The saturation field of the spin-(1, 3/2) Heisenberg bond-alternating chain

Each cell n ∈ ℤ has spins aₙ and bₙ of lengths 1 and 3/2 (ħ = 1), and

H = H₀ − h Sᶻ_total, with H₀ = Σₙ [−aₙ·bₙ + 0.5 bₙ·aₙ₊₁].

Bracket h_sat, the least h at which the polarized state is a ground state.

Bounds are rounded outwards (lower ones down, upper ones up), but values after ≈ are rounded to the nearest.

The polarized state has ⟨H₀⟩ = −3/2 + 0.5 × 3/2 = −0.75 per cell. A magnon (one spin lowered by a step) of momentum k costs an eigenvalue of h + T, where the Hermitian matrix T has

T_aa = 0.75, T_bb = 0.5, T_ab = √6 (−0.5 + 0.25 e^(−ik)).

With u = cos k, det(h + T) = h² + 1.25h + 1.5u − 1.5. This is h(h + 1.25) at k = 0 and h² + 1.25h − 3 at k = π. Over all k, the largest root in h occurs at k = π. Below it a magnon lowers the energy, so h_sat ≥ h₁ = (−5 + √217)/8 ≈ 1.21636.

For each spin let ν = s − Sᶻ and β = S⁺/√(2s). Then, summing the quadratic form over sites, H = const + β†(h + T)β + V, with

V = Σₙ [−ν(aₙ)ν(bₙ) + 0.5 ν(bₙ)ν(aₙ₊₁) + (h + 0.75) ν(aₙ)(ν(aₙ) − 1)/2 + (h + 0.5) ν(bₙ)(ν(bₙ) − 1)/3].

Magnons attract through ν(aₙ)ν(bₙ), so h₁ might not suffice.

From above, H is the sum of the translates of

K = −a₂·b₂ + (1/2) b₁·a₂ − h[aᶻ₂ + (1/2) (bᶻ₁ + bᶻ₂)],

whose polarized state lies below all its states with 1, 2, 3 and 4 magnons beyond h ≈ 1.5262, 1.316, 1.142 and 0.774 respectively (no larger number needs more than the highest of these), so h_sat ≤ 1.527. Adding to K the best terms that cancel between translates gives 1.21637.

So 1.21636 ≤ h_sat ≤ 1.21637, which is within 0.00001 of h₁. The upper bound comes from K with the best terms added, by a separate certificate that is not printed.

With coupling g on bₙ·aₙ₊₁, the cluster b₁…b₃ confirms each h₁ as h_sat to 0.00001:

g | h₁ | reached at
0.25 | (−15 + √609)/16 ≈ 0.6049 | k = π
0.75 | (−5 + √1177)/16 ≈ 1.8317 | k = π
1 | √6 ≈ 2.4495 | k = π
1.5 | (5 + √601)/8 ≈ 3.6894 | k = π
2 | (5 + √217)/4 ≈ 4.9327 | k = π